A sum of squares for six Pauli strings on five qubits

Each site has a spin ½ with Pauli matrices X, Y, Z, and a string is a product of these. Enclose the lowest eigenvalue E₀ of
  (a) H = 3Z₂ + 3Z₄ − 2Y₂X₃ − 3Z₂Y₄ − 3X₂Z₅ − 2X₁Z₂Z₅
  (b) H = −Z₂ + 2Z₄ − 2Y₂X₃ + 2Z₂Y₄ − X₂Z₅ + X₁Z₂Z₅
  (c) H = −2Z₂ − Z₄ − 2Y₂X₃ + 2Z₂Y₄ + X₂Z₅ + X₁Z₂Z₅

Bounds are rounded outwards (lower ones down, upper ones up). Unless stated otherwise, percentages come from the rounded numbers as printed.

(a) Giving each term its own lowest eigenvalue, E₀ ≥ −16. The aim is to write the energy as a constant plus squares A†A, whose means cannot be negative. In A†A, two strings with real coefficients leave a cross term only if they commute, and a relative factor i reverses that. Take
  A₁ = 2 − 2Y₂X₃ − 3X₂Z₅ − 2iX₁Y₂ − 2iX₂X₃ + iZ₂X₄ + iY₂Z₅
    A₁†A₁ = 27 − 8Y₂X₃ − 12X₂Z₅ + 14Z₂ + 4X₂X₃X₄ − 12X₁Z₂Z₅ − 6Y₂X₄Z₅ − 4X₁Z₅
  A₂ = 9 + 6Z₄ − 6Z₂Y₄ − 2iX₂X₃Y₄ + 3iY₂Y₄Z₅
    A₂†A₂ = 166 + 108Z₄ − 108Z₂Y₄ − 24X₂X₃X₄ + 36Y₂X₄Z₅ − 24Y₂X₃ − 36X₂Z₅
Let W = 6A₁†A₁ + A₂†A₂, and compare it with the energy term by term:
operator | coefficient in W | in 36H
Z₂ | 6·14 = 84 | 108
Z₄ | 108 | 108
Y₂X₃ | 6·(−8) − 24 = −72 | −72
Z₂Y₄ | −108 | −108
X₂Z₅ | 6·(−12) − 36 = −108 | −108
X₁Z₂Z₅ | 6·(−12) = −72 | −72
X₂X₃X₄ | 6·4 − 24 = 0 | 0
Y₂X₄Z₅ | 6·(−6) + 36 = 0 | 0
X₁Z₅ | 6·(−4) = −24 | 0
1 | 6·27 + 166 = 328 | 0
So 36H = W − 328 + 24Z₂ + 24X₁Z₅. As ⟨W⟩ ≥ 0 and no string's mean exceeds 1 in size, E₀ ≥ (−328 − 24 − 24)/36 = −94/9 ≥ −10.4445.

For an upper bound, take these blocks side by side (unnormalized, with Z = 1 on ↑):
  |↑⟩ + |↓⟩ on site 1, with ⟨X₁⟩ = 1
  (1 − i)|↑↓↓⟩ − 2i|↓↑↓⟩ − 5|↓↓↓⟩ on sites 2, 4 and 5, with ⟨Y₂⟩ = −10/31, ⟨Z₂⟩ = −27/31, ⟨Z₄⟩ = −23/31, ⟨X₂Z₅⟩ = 10/31, ⟨Z₂Y₄⟩ = 20/31, ⟨Z₂Z₅⟩ = 27/31
  |↑⟩ − |↓⟩ on site 3, with ⟨X₃⟩ = −1
A term's mean is the product of its parts' means in the blocks. This gives ⟨H⟩ = 3·(−27/31) + 3·(−23/31) − 2·(−10/31)·(−1) − 3·(20/31) − 3·(10/31) − 2·(27/31) = −314/31 ≤ −10.1290.

Hence −10.4445 ≤ E₀ ≤ −10.1290, a gap of 3.1% of the trial energy's depth below the spectrum's mean (at 0). Numerically (uncertified) E₀ ≈ −10.1796, so the lower bound has 84% of the slack. Of the unrounded lower bound's slack in the ground state, in shares rounded to add up, the squares in turn hold 36%, 29%, and the leftover terms 35%.

(b) Term by term, E₀ ≥ −9. Take
  A₁ = 5 + 10Z₂Y₄ − iX₁Y₂ − iX₂X₃ + 8iZ₂X₄ + iY₂Z₅ + iX₁X₂X₃Z₅
    A₁†A₁ = 193 + 100Z₂Y₄ − 20X₁X₂Y₄ + 20Y₂X₃Y₄ + 160Z₄ + 20X₂Y₄Z₅ − 20X₁Y₂X₃Y₄Z₅ − 4X₁Z₅
  A₂ = 2Y₂X₃ + 8Z₂Y₄ + 2X₂Z₅ − 3Y₄ + 6iX₂X₃Y₄ − 3iY₂Y₄Z₅ + 3X₁Y₄Z₅
    A₂†A₂ = 135 − 12Y₂X₃Y₄ + 36Z₂Y₄ + 12X₁Y₂X₃Y₄Z₅ − 48Z₂ − 96Y₂X₃ − 48X₂Z₅ + 48X₁Z₂Z₅ − 12X₂Y₄Z₅ + 12X₁X₂Y₄ − 18X₁Z₅
Let W = 3A₁†A₁ + 5A₂†A₂:
operator | in W | in 240H
Z₂ | 5·(−48) = −240 | −240
Z₄ | 3·160 = 480 | 480
Y₂X₃ | 5·(−96) = −480 | −480
Z₂Y₄ | 3·100 + 5·36 = 480 | 480
X₂Z₅ | 5·(−48) = −240 | −240
X₁Z₂Z₅ | 5·48 = 240 | 240
X₁X₂Y₄ | 3·(−20) + 5·12 = 0 | 0
Y₂X₃Y₄ | 3·20 + 5·(−12) = 0 | 0
X₂Y₄Z₅ | 3·20 + 5·(−12) = 0 | 0
X₁Y₂X₃Y₄Z₅ | 3·(−20) + 5·12 = 0 | 0
X₁Z₅ | 3·(−4) + 5·(−18) = −102 | 0
1 | 3·193 + 5·135 = 1254 | 0
So 240H = W − 1254 + 102X₁Z₅. Thus E₀ ≥ (−1254 − 102)/240 = −5.65.

For an upper bound, take these blocks side by side:
  |↑↓⟩ + |↓↓⟩ on sites 1 and 5, with ⟨Z₅⟩ = ⟨X₁Z₅⟩ = −1
  2i|↑↑⟩ + 6|↑↓⟩ + (−1 + 2i)|↓↓⟩ on sites 2 and 4, with ⟨X₂⟩ = −4/15, ⟨Y₂⟩ = 8/15, ⟨Z₂⟩ = 7/9, ⟨Z₄⟩ = −37/45, ⟨Z₂Y₄⟩ = −8/15
  |↑⟩ + |↓⟩ on site 3, with ⟨X₃⟩ = 1
This gives ⟨H⟩ = −7/9 + 2·(−37/45) − 2·(8/15) + 2·(−8/15) − (−4/15)·(−1) + (−1)·(7/9) = −28/5 = −5.6.

Hence −5.65 ≤ E₀ ≤ −5.6, a gap of 0.89% of the trial energy's depth below the spectrum's mean (at 0). Numerically E₀ ≈ −5.6056, so the lower bound has 89% of the slack. The squares hold 37%, 63%, and the leftover terms 0%.

(c) Term by term, E₀ ≥ −9. Take
  A₁ = 8 + 9Z₂Y₄ − 2iX₂X₃ − 5iZ₂X₄ + iX₁X₂X₃Z₅
    A₁†A₁ = 175 + 144Z₂Y₄ + 36Y₂X₃Y₄ − 90Z₄ − 18X₁Y₂X₃Y₄Z₅ − 4X₁Z₅
  A₂ = 10 − 6Z₂ − 6Y₂X₃ + 3X₂Z₅ + 3X₁Z₂Z₅ − 2iX₂X₃Y₄
    A₂†A₂ = 194 − 120Z₂ − 120Y₂X₃ + 60X₂Z₅ + 60X₁Z₂Z₅ − 36X₁Z₅ − 24Y₂X₃Y₄ + 24Z₂Y₄ + 12X₁Y₂X₃Y₄Z₅
Let W = 2A₁†A₁ + 3A₂†A₂:
operator | in W | in 180H
Z₂ | 3·(−120) = −360 | −360
Z₄ | 2·(−90) = −180 | −180
Y₂X₃ | 3·(−120) = −360 | −360
Z₂Y₄ | 2·144 + 3·24 = 360 | 360
X₂Z₅ | 3·60 = 180 | 180
X₁Z₂Z₅ | 3·60 = 180 | 180
Y₂X₃Y₄ | 2·36 + 3·(−24) = 0 | 0
X₁Y₂X₃Y₄Z₅ | 2·(−18) + 3·12 = 0 | 0
X₁Z₅ | 2·(−4) + 3·(−36) = −116 | 0
1 | 2·175 + 3·194 = 932 | 0
So 180H = W − 932 + 116X₁Z₅. Thus E₀ ≥ (−932 − 116)/180 = −262/45 ≥ −5.8223.

For an upper bound, take these blocks side by side:
  |↑↑⟩ − |↓↑⟩ on sites 1 and 5, with ⟨Z₅⟩ = 1, ⟨X₁Z₅⟩ = −1
  7|↑↑⟩ − 4i|↑↓⟩ + (−1 + 2i)|↓↑⟩ on sites 2 and 4, with ⟨X₂⟩ = −1/5, ⟨Y₂⟩ = 2/5, ⟨Z₂⟩ = 6/7, ⟨Z₄⟩ = 19/35, ⟨Z₂Y₄⟩ = −4/5
  |↑⟩ + |↓⟩ on site 3, with ⟨X₃⟩ = 1
This gives ⟨H⟩ = −2·(6/7) − 19/35 − 2·(2/5) + 2·(−4/5) − 1/5 + (−1)·(6/7) = −40/7 ≤ −5.7142.

Hence −5.8223 ≤ E₀ ≤ −5.7142, a gap of 1.9% of the trial energy's depth below the spectrum's mean (at 0). Numerically E₀ ≈ −5.7569, so the lower bound has 60% of the slack. The squares hold 48%, 52%, and the leftover terms 0%.